Three different atoms in a one-dimensional trap

Atoms A, B and C of masses 1, 6 and 4 move on a continuous line, each in a harmonic trap with ħ = ω = 1. Pairs repel by gδ(x − x′), with g(AB) = 2, g(AC) = 0.5 and g(BC) = 2. E is the lowest level of odd parity of the internal motion, without the centre of mass's ½.

Bounds are rounded outwards (lower ones down, upper ones up). Gaps come from the printed numbers.

In mass-scaled coordinates this is a plane oscillator, where a pair of reduced mass μ makes a δ line of strength γ = g√μ: 2√(6/7) = 1.8516 for AB, 0.5√(4/5) = 0.44721 for AC and 2√(12/5) = 3.0984 for BC. Each ordering fills a wedge of angle φ, with cos²φ = (6/7) × (4/5)/1² = 24/35 (34.10°) for BAC, cos²φ = (6/7) × (12/5)/6² = 2/35 (76.17°) for ABC and cos²φ = (4/5) × (12/5)/4² = 3/25 (69.73°) for ACB. Free levels are 2, 2, 4, 4, 4, 4, 6, 6, …, and hard cores on all three pairs give 1 + 180°/76.17° in ABC, so 2 ≤ E ≤ 3.364.

In the free states with (1, 0) and (0, 1) quanta along and across AB, √π V = 1.8516 × [[1, 0], [0, 0]] + 0.44721 × [[24/35, 0.4642], [0.4642, 11/35]] + 3.0984 × [[2/35, −0.2321], [−0.2321, 33/35]] ≈ [[2.335, −0.512], [−0.512, 3.062]], with eigenvalues 2.071 and 3.326, so first order estimates 2 + 2.071/√π = 3.168.

Weinstein weakens each line by letting it act on only n Hermite modes. With G their free resolvent, each negative eigenvalue of 1/γ + G(ε) is a level lifted above ε. Take ε = 2.66 and the mode x exp(−x²/2), which leaves 1.16 for the motion across. On one line G = Γ(−0.33)/2Γ(0.17) = −0.37473. Between lines whose directions differ by θ, √π G = Σⱼ C(2j, j) 4⁻ʲ cos²ʲ⁻¹θ (cos²θ − 2j sin²θ)/(2j + 2 − ε):
AB and AC, θ = 34.10°: √(24/35) × [−1/0.66 + (1/35)/1.34 − (36/245)/3.34 − (216/1225)/5.34 − 0.161/7.34 + …], so the whole series gives G = −0.76345
AB and BC, θ = 76.17°: √(2/35) × [−1/0.66 − (32/35)/1.34 − (39/490)/3.34 − (1/175)/5.34 − 0.000382/7.34 + …], so G = −0.29973
AC and BC, θ = 180° − 69.73°: −√(3/25) × [−1/0.66 − (41/50)/1.34 − (153/1000)/3.34 − 0.0232/5.34 − 0.00327/7.34 + …], so G = 0.42562.
On AB, AC and BC, 1/γ + G = [[0.54006 − 0.37473, −0.76345, −0.29973], [−0.76345, 2.23607 − 0.37473, 0.42562], [−0.29973, 0.42562, 0.32275 − 0.37473]], with eigenvalues −0.271, −0.019 and 2.26. Of two free levels under 2.66, none can stay, so E ≥ 2.66. At 2.71, [[0.235, −0.714, −0.289], [−0.714, 1.931, 0.410], [−0.289, 0.410, 0.018]] lifts one of two, too few.

Rayleigh–Ritz with polynomials in each wedge's polar coordinates gives upper bounds. Gaps are relative to the shift from 2, about 0.676.
n | trial functions | lower | upper | gap | time
1 | 6 | 2.66 | 2.80 | 21% | 0.11 s
2 | 18 | 2.6749 | 2.6769 | 0.30% | 0.14 s
4 | 60 | 2.675442 | 2.675538 | 0.014% | 0.17 s
8 | 126 | 2.675517 | 2.675533 | 0.0024% | 0.28 s
16 | 270 | 2.6755295 | 2.6755322 | 0.00040% | 0.43 s
32 | 432 | 2.67553164 | 2.67553211 | 7.0×10⁻⁵% | 1.3 s
So 2.67553164 ≤ E ≤ 2.67553211. Eight modes give 2.174 without AB (whose trial ⟨V⟩ is 0.120), 2.443 without AC (whose trial ⟨V⟩ is 0.191) and 2.052 without BC (whose trial ⟨V⟩ is 0.068).

The same methods enclose the other low levels of this symmetry.
level | free | bounds (lower at n = 8) | all cores hard
second | 2 | [2.857956, 2.857972] | 1 + 180°/69.73° ≈ 3.581 in ACB
third | 4 | [4.308959, 4.308964] | 3 + 180°/76.17° ≈ 5.363 in ABC
fourth | 4 | [4.618722, 4.618768] | 3 + 180°/69.73° ≈ 5.581 in ACB
fifth | 4 | [4.793075, 4.793125] | 1 + 360°/76.17° ≈ 5.726 in ABC
sixth | 4 | [4.978920, 4.978922] | 1 + 360°/69.73° ≈ 6.163 in ACB

Scaling all couplings:
g(AB), g(AC), g(BC) | lower at n = 16 | upper
0.2, 0.05, 0.2 | 2.1095215 | 2.1095216
1, 0.25, 1 | 2.4316971 | 2.4316979
4, 1, 4 | 2.9404811 | 2.9404873
20, 5, 20 | 3.3015979 | 3.3016076